TM gap above band 2 of a rectangular photonic crystal of square rods, with plane group p2mg

Light in the plane of an infinite crystal obeys −∇²E = (2πν)² εE, for the field perpendicular to the plane, where ν is 1 over the vacuum wavelength. The cell is spanned by perpendicular vectors of lengths 1 and 1.25. With centres in fractional coordinates, ε = 12 in squares of side 0.22 (parallel to the axes) centred at (1/4, 0.35) and (3/4, 0.65); and ε = 1 elsewhere. Bound max ν₂(k) and min ν₃(k) over the Brillouin zone.

Bounds, including that on |k|, are rounded outwards (lower ones down, upper ones up). So are the percentages that bound gap/midgap, which come from the printed bounds on ν.

Wave vectors are listed in the reciprocal basis, so exp(2πi G·r) is periodic for integers G = (h, j), and |G|² = h² + 0.64j². The squares fill f = 2×0.22²/1.25 ≈ 0.07744 of the cell. So ε has mean 1.852 and Fourier coefficients 11 × f F S, where F is the product of sin x/x at x = π × side × each Cartesian component of G, and S is the mean of exp(−2πi G·r) over the centres. These are the first few, with each entry calculated from unrounded values:

G | G² | F | S | coefficient
(0, 1) | 0.64 | 0.950 | −0.588 | −0.476
(1, 0) | 1 | 0.922 | 0 | 0
(1, 1) | 1.64 | 0.876 | −0.809 | −0.604
(0, 2) | 2.56 | 0.808 | −0.309 | −0.213
(1, 2) | 3.56 | 0.745 | 0.951 | 0.604
(2, 0) | 4 | 0.711 | −1 | −0.605
(2, 1) | 4.64 | 0.675 | 0.588 | 0.338

Write [g] for a function's matrix in the kept plane waves. Ritz's method, with [ε], gives upper bounds. By Cauchy–Schwarz, multiplication by a positive g is at least the operator that is [1/g]⁻¹ on those waves and 0 on the rest. Apply that to g = c − ε, with a constant c > 12. The omitted waves then decouple and see ε = c. So replacing [ε] by c − [1/g]⁻¹ gives lower bounds, so long as each omitted wave has |k + G|² ≥ cν².

For example, at k = (0, 1/2) keep the two waves with |k + G|² = 0.16, the next having 1.16. The better standing wave puts 0.0774 + 0.0432 of its square in the squares, so ν₁² ≤ 0.16/(0.1206×12 + 0.8794×1), or ν₁ ≤ 0.263. For ν = 0.22, c ≈ 23.97, and the replacement's larger eigenvalue is c − 1/(0.1206×0.083542 + 0.8794×0.043535) ≈ 3.292, at most |k|²/ν² ≈ 3.306. So ν₁ ≥ 0.22 there.

Symmetry and time reversal leave 1/4 of the zone, a quadrilateral with corners Γ = (0, 0), Y = (0, 1/2), X = (1/2, 0) and S = (1/2, 1/2). There |k| ≤ 0.641, so c = (least omitted |G| − 0.641)²/0.71², rounded down, serves up to ν = 0.71. Where a coarse search puts the edges:

waves | next G² | c | ν₂ at Γ | ν₃ at (1/4, 1/2) | time
15 | 4 | 3.66 | ≤ 0.440, no lower bound | ≤ 0.581, no lower bound | 3 ms
47 | 11.56 | 15.1 | [0.381, 0.419] | [0.525, 0.562] | 10 ms
133 | 35.24 | 55.6 | [0.4122, 0.4169] | [0.5556, 0.5583] | 37 ms
353 | 89.96 | 155 | [0.41561, 0.41647] | [0.55746, 0.55798] | 0.3 s

With 353 waves, the symmetry points and corners have:

k | vacuum ν² | ν₂ | ν₃
Γ | 0, 16/25 (×2) | [0.415, 0.417] | [0.607, 0.608]
Y | 4/25 (×2), 29/25 (×4) | [0.315, 0.317] | [0.567, 0.569]
X | 1/4 (×2), 0.89 (×4) | [0.325, 0.327] | [0.666, 0.667]
S | 0.41 (×4) | [0.354, 0.356] | [0.600, 0.601]

The quadratic form is convex in k. So on a triangle, the top Ritz value in the centre's two lowest states is greatest at a corner, and bounds ν₂ from above. Five triangles give ν₂ ≤ 0.4504:

corners | its ν there
Γ, (0, 1/4), (1/4, 1/4) | 0.4347, 0.3931, 0.3982
Γ, X, (1/4, 1/4) | 0.4504, 0.3877, 0.4001
(0, 1/4), Y, (1/4, 1/4) | 0.3891, 0.3270, 0.4106
(1/4, 1/4), Y, S | 0.4029, 0.3436, 0.4298
(1/4, 1/4), X, S | 0.4151, 0.3560, 0.3976

For ν₃, take the lower-bound form, replace it by its tangent in k at the centre, and add a large penalty, of rank two, on its own two lowest states there. The least eigenvalue is then at most ν₃², and concave in k, so it's least at a corner. Five triangles give ν₃ ≥ 0.5208:

corners | its ν there
Γ, Y, (1/4, 1/4) | 0.5650, 0.5208, 0.5653
Γ, X, (1/4, 1/4) | 0.5646, 0.5910, 0.5697
(1/4, 1/4), Y, (1/4, 1/2) | 0.5582, 0.5462, 0.5479
(1/4, 1/4), (1/4, 1/2), S | 0.5607, 0.5417, 0.5530
(1/4, 1/4), X, S | 0.5542, 0.6285, 0.5438

Now bisect the worst cell repeatedly, each half keeping its parent's bound if that is better.

triangles | max ν₂ ≤ | min ν₃ ≥ | gap/midgap ≥ | time
2 + 2 | 0.4790 | 0.4482 | not proved | 0.2 s
5 + 5 | 0.4504 | 0.5208 | 14.4% | 0.5 s
20 + 20 | 0.4167 | 0.5521 | 27.9% | 2.5 s
80 + 80 | 0.4165 | 0.5571 | 28.8% | 9.7 s

So 0.4165 < ν < 0.5571 has no TM mode. Conversely ν₂ ≥ 0.41561 at Γ and ν₃ ≤ 0.5577 at (9/32, 1/2), which encloses both edges and limits the ratio to 29.2%. Before rounding, the cutoff's uncertainty in those two levels makes up nearly all of the enclosures' combined width. Those two Ritz states hold 89% and 29% of their electric energy where ε = 12.

TE modes fill this gap: band 2 runs from below 0.387 at Y to above 0.708 at Γ.

With 147 waves and other sizes:

side | max ν₂ | min ν₃
0.19 | [0.445, 0.453] | [0.572, 0.577]
0.21 | [0.420, 0.428] | [0.560, 0.565]
0.23 | [0.400, 0.407] | [0.547, 0.552]
0.25 | [0.383, 0.389] | [0.532, 0.538]

Raising ε anywhere lowers every frequency, so 0.453 < ν < 0.532 stays free of TM modes even if each side errs independently by up to 0.03.